Local energies of the spin-(½, 1) XXZ chain with single-ion anisotropy

Each cell n ∈ ℤ has spins aₙ and bₙ of lengths ½ and 1 (ħ = 1), and

H = Σₙ [aˣₙbˣₙ + aʸₙbʸₙ + bˣₙaˣₙ₊₁ + bʸₙaʸₙ₊₁ + 0.25 (aᶻₙbᶻₙ + bᶻₙaᶻₙ₊₁) + 2 (bᶻₙ)²].

Bound the ground-state energy per cell, e, by Barta's inequality with Jastrow functions.

Bounds are rounded outwards (lower ones down, upper ones and ⟨H⟩ up). Gaps come from the printed bounds.

Turning every aₙ by π about z leaves no positive off-diagonal element. The ground state is then nonnegative, so for any ψ > 0, e is an average of the local energy Hψ/ψ per cell over configurations, and at least its minimum. For spins of length s and z component m, put ψ = φ Π √binomial(2s, s + m). A step from m to m ± 1 then contributes s ∓ m in place of a square root. A pattern lists the sites in the order a₁, b₁, a₂, … and repeats. In patterns, +, 0 and − are m = 1, 0 and −1.

For φ = 1 the local energy is 2.25 on ↑+, −1 on ↑0, −0.25 on ↑−, 0.625 on ↑+↑0 and −0.625 on ↑0↑−, and a search of all patterns finds nothing lower than −1.

For φ = Πₙ u^((bᶻₙ)²), lowering aᶻₙ and raising bᶻₙ multiplies φ by u^(2bᶻₙ + 1); lowering bᶻₙ and raising aᶻₙ₊₁, by u^(−2bᶻₙ + 1) (with the values before the move).

pattern | local energy | at u = 4/5
↑+ | 2.25 | 2.2500
↑0 | −u | −0.8000
↑− | 1.75 − 2u⁻¹ | −0.7500
↑+↑0 | 1.125 − 0.5u | 0.7250
↑0↑− | 0.875 − u⁻¹ − 0.5u | −0.7750

Each piece of the local energy depends on at most two consecutive spins, so a configuration is a path through overlapping words, and the lowest is a cycle. The table shows a few, including the lowest from a search of them all, the pattern ↑0, so e ≥ −0.8.

For φ = Πₙ u^(2 (aᶻₙbᶻₙ + bᶻₙaᶻₙ₊₁)) v^((bᶻₙ)²), lowering aᶻₙ and raising bᶻₙ multiplies φ by u^(−2bᶻₙ₋₁ − 2bᶻₙ + 2aᶻₙ₊₁ − 1) v^(2bᶻₙ + 1); lowering bᶻₙ and raising aᶻₙ₊₁, by u^(−2aᶻₙ + 2bᶻₙ + 2bᶻₙ₊₁ − 1) v^(−2bᶻₙ + 1).

pattern | local energy | at u = 21/25, v = 12/23
↑+ | 2.25 | 2.2500
↑0 | −v | −0.5217
↑− | 1.75 − 2u⁴v⁻¹ | −0.1585
↑+↑0 | 1.125 − 0.5u⁻²v | 0.7553
↑+↓− | 2 − u⁻²v⁻¹ | −0.7164
↑0↓0 | −u⁻²v | −0.73943
↑0↓+↓0↑− | 0.875 − 0.5v − u²v⁻¹ | −0.7383

With words of four spins, the search finds no cycle below the pattern ↑0↓0, so e ≥ −0.7395.

For φ = Πₙ u^(2 (aᶻₙbᶻₙ + bᶻₙaᶻₙ₊₁)) v^(2 aᶻₙaᶻₙ₊₁) w^((bᶻₙ)²) t^(bᶻₙbᶻₙ₊₁), lowering aᶻₙ and raising bᶻₙ multiplies φ by u^(−2bᶻₙ₋₁ − 2bᶻₙ + 2aᶻₙ₊₁ − 1) v^(−2aᶻₙ₋₁ − 2aᶻₙ₊₁) w^(2bᶻₙ + 1) t^(bᶻₙ₋₁ + bᶻₙ₊₁); lowering bᶻₙ and raising aᶻₙ₊₁, by u^(−2aᶻₙ + 2bᶻₙ + 2bᶻₙ₊₁ − 1) v^(2aᶻₙ + 2aᶻₙ₊₂) w^(−2bᶻₙ + 1) t^(−bᶻₙ₋₁ − bᶻₙ₊₁).

pattern | local energy | at u = 6/7, v = 23/24, w = 4/7, t = 10/9
↑+ | 2.25 | 2.2500
↑0 | −v⁻²w | −0.6222
↑− | 1.75 − 2u⁴v⁻²w⁻¹t⁻² | 0.0838
↑+↑0 | 1.125 − 0.5u⁻²v⁻²wt² | 0.6022
↑+↓− | 2 − u⁻²v²w⁻¹t² | −0.7007
↑0↑− | 0.875 − u²v⁻²w⁻¹ − 0.5u²v⁻²wt⁻² | −0.7101
↑0↓0 | −u⁻²v²w | −0.71431
↑0↓+↓0 | 7/12 − (1/3)(u⁻²v²wt + wt⁻¹) − (2/3)u²w⁻¹ | −0.7098

With words of six spins, the search finds no cycle below the pattern ↑0↓0, so e ≥ −0.7144.

A matrix-product state of bond dimension 32 gives e ≤ −0.616. Each row below optimizes one factor for every product of z components of its type and of even degree. Distances count places in the order above. The factors printed above were simplified, so a row of the same type can do better. A gap is the distance to −0.616 as a fraction of that bound's depth below the infinite-temperature energy of 4/3.

products | factors | e ≥ | gap | some lowest patterns | ⟨H⟩ in ψ | time
one site | 1 | −0.789 | 8.9% | ↓+, ↓0 | −0.206 | 0.01 s
pairs, distance ≤ 1 | 3 | −0.739 | 6.3% | ↑+↓−, ↑0↓0, ↑−↓+ | −0.503 | 0.01 s
pairs, distance ≤ 2 | 5 | −0.713 | 5.0% | ↑+↓−, ↑0↓0, ↑−↓+ | −0.463 | 0.02 s
pairs, distance ≤ 3 | 7 | −0.667 | 2.6% | ↑0↓0, ↑+↓−↑0, ↑0↑−↓+ | −0.573 | 0.03 s
pairs, distance ≤ 4 | 9 | −0.652 | 1.8% | ↑0↓0, ↑0↑0↓0↓0 | −0.584 | 0.2 s
degree ≤ 4, distance ≤ 2 | 9 | −0.713 | 5.0% | ↑+↓−, ↑0↑−, ↑0↓0 | −0.360 | 0.05 s
degree ≤ 4, distance ≤ 3 | 19 | −0.660 | 2.3% | ↑0↓0, ↑0↑0↓0↓0, ↑+↑0↓−↓+↑0↓− | −0.579 | 0.3 s

So local energies and that state give −0.652 ≤ e ≤ −0.616. The lower bound comes from the optimized factors of the row “pairs, distance ≤ 4”, by a separate certificate that is not printed. For comparison, locally translation-invariant density matrices on seven spins give e ≥ −0.639 (1 s), a gap of 0.023, which is 1.6 times narrower than the 0.036 of local energies. Altogether, with those density matrices, −0.639 ≤ e ≤ −0.616.